Band minimum with Rashba spin–orbit coupling and a Zeeman term, in an oblique lattice with plane group p2

A spin-½ particle in the infinite plane has H = p² + 0.5 p₁σy − 0.5 p₂σx + 0.1 σz + V, where p₁ and p₂ are the components of −i∇ along ∇x and across it (on the side of ∇y), and

V = 0.8 C₁ + 0.4 C₂
C₁ = cos y
C₂ = cos(x − y)

The coordinates are the phases bᵢ·r of the cell's reciprocal basis, so ∇² = ∂x² + 0.5∂x∂y + 2∂y², with energies in units of ħ²b₁²/2m. Reciprocal vectors G = (h, j) have integer entries, and |G|² = h² + 0.5hj + 2j². Bound its least energy E₁ over all Bloch vectors. Γ is the point k = 0.

Bounds are rounded outwards (lower ones down, upper ones up), and squared distances are rounded up. Percentages come from the printed numbers.

Term by term, V ≥ v = −(0.8×1 + 0.4×1) = −1.2. First bound E₀, the least energy of p² + V, whose eigenfunction is positive and so fully symmetric.

function | t = p² | mean square
f₁ = 1 | 0 | 1
f₂ = cos x | 1 | 1/2
f₃ = cos y | 2 | 1/2
f₄ = cos(x − y) | 2.5 | 1/2
f₅ = cos(x − 2y) | 8 | 1/2
f₆ = cos 2y | 8 | 1/2

C₁f₁ = f₃
C₂f₁ = f₄
Vf₁ = 0.8 f₃ + 0.4 f₄
C₁f₃ = (1/2) f₁ + (1/2) f₆
C₂f₃ = (1/2) f₂ + (1/2) f₅
Vf₃ = 0.4 f₁ + 0.2 f₂ + 0.2 f₅ + 0.4 f₆

Orthogonal to f₁ and f₃, p² + V ≥ t + v ≥ 1 − 1.2 = −0.2. So E = −0.259 is a lower bound if the Schur complement of p² + V − E on f₁ and f₃ is nonnegative. Each other function lowers that by at most the product of its couplings over t + v − E, which leaves [[a, b], [b, c]], with
a = 0.259 − 0.08/1.559 ≥ 0.2076
c = 1.1295 − 0.02/0.059 − 0.1/7.059 ≥ 0.7763
b = 0.4
As a > 0 and ac ≥ b², E₀ ≥ −0.259. From above, f₁ + u f₃ has energy (0.8 u + u²)/(1 + 0.5 u²), and u = −0.37 gives E₀ ≤ −0.148. More functions give −0.1872 ≤ E₀ ≤ −0.1871.

Without V the least energy is min [p² − √(0.25 p² + 0.01)] = −0.1025, so E₁ ≥ −1.303. Multiplying the minimizing spinor plane wave by that eigenfunction gives E₁ ≤ E₀ − 0.1025 ≤ −0.289. Completing squares, H = (p₁ + 0.25σy)² + (p₂ − 0.25σx)² − 0.125 + 0.1σz + V. A gauge field, even a matrix one, can't bring the kinetic energy below that of the spinor's modulus, so this diamagnetic inequality gives E₁ ≥ E₀ − 0.125 − 0.1 ≥ −0.413. Or give a share s of p² to the spin terms and the rest to V, and add the two parts' least energies. These rows include the best of s = 0.1, 0.2, …, 0.9:

s | spin part ≥ | lattice part ≥ | E₁ ≥
0.2 | −0.321 | −0.231 | −0.552
0.4 | −0.173 | −0.298 | −0.471
0.6 | −0.129 | −0.408 | −0.537

V's symmetries, with the spin turned to match, leave 1/2 of the zone, a polygon with corners (4/31, −16/31), (−4/31, 16/31), (19/31, −14/31), (12/31, 14/31) and (12/31, −17/31). Keep 138 spinor waves, and use H ≥ p² − 0.5 |p| − 1.3 on the rest, with |p| ≥ |G| − max |k|, in a Schur complement at energy 0.7, to get a lower matrix. Cut the domain into cells, and let μ be the lower matrix's least eigenvalue at k, which is at most the lowest band there. For any point c, μ − |k − c|² is concave in k, so its least value at the corners bounds the whole cell. With rounded entries, eight triangles give E₁ ≥ −0.411:

corners | μ there | c | squared distance to c | least difference
(0, 0), (−4/31, 16/31), (6/31, 7/31) | −0.310, −0.208, −0.280 | (−0.05, 0.21) | 0.086, 0.182, 0.062 | −0.396
(4/31, −16/31), (0, 0), (8/31, −1/31) | −0.208, −0.310, −0.305 | (0.12, −0.21) | 0.187, 0.090, 0.095 | −0.400
(4/31, −16/31), (19/31, −14/31), (8/31, −1/31) | −0.208, −0.173, −0.305 | (0.21, −0.23) | 0.182, 0.216, 0.086 | −0.391
(4/31, −16/31), (19/31, −14/31), (12/31, −17/31) | −0.208, −0.173, −0.173 | (0.34, −0.49) | 0.049, 0.083, 0.008 | −0.257
(6/31, 7/31), (−4/31, 16/31), (12/31, 14/31) | −0.280, −0.208, −0.173 | (0.09, 0.33) | 0.028, 0.097, 0.136 | −0.309
(8/31, −1/31), (0, 0), (12/31, 14/31) | −0.305, −0.310, −0.173 | (0.15, 0.18) | 0.091, 0.101, 0.236 | −0.411
(8/31, −1/31), (1/2, 0), (12/31, 14/31) | −0.305, −0.257, −0.173 | (0.31, 0.15) | 0.074, 0.067, 0.200 | −0.379
(8/31, −1/31), (19/31, −14/31), (1/2, 0) | −0.305, −0.173, −0.257 | (0.38, −0.17) | 0.045, 0.181, 0.083 | −0.354

Ritz's value at about (0.137, −0.009), found by the bisection below, gives E₁ ≤ −0.310597. The slack is the distance to the best upper bound, as a share of E₀ − E₁ ≈ 0.123. Now bisect the worst cell repeatedly, each half keeping its parent's bound if that is better. Here the corner values and distances aren't rounded.

method | E₁ ≥ | slack | time
diamagnetic | −0.413 | 83% | –
sharing, s = 0.4 | −0.471 | 130% | –
three triangles | −0.733 | 343% | 48 ms
eight triangles | −0.410 | 81% | 0.2 s
30 triangles | −0.322 | 9.3% | 0.8 s
120 triangles | −0.31085 | 0.21% | 3.2 s
500 triangles | −0.310598 | 0.00081% | 13 s

So −0.310598 ≤ E₁ ≤ −0.310597. At Γ the band is at least −0.3092, so the minimum isn't there. The spin terms gain between 1.20 and 1.21 times what they do without V. At other couplings:

spin–orbit terms times | E₀ − E₁ | without V | a near-best k
0.5 | [0.105, 0.106] | 0.100 | (0, 0)
1 | [0.123, 0.124] | 0.103 | (0.14, −0.01)
1.5 | [0.203, 0.204] | 0.158 | (0.36, 0.01)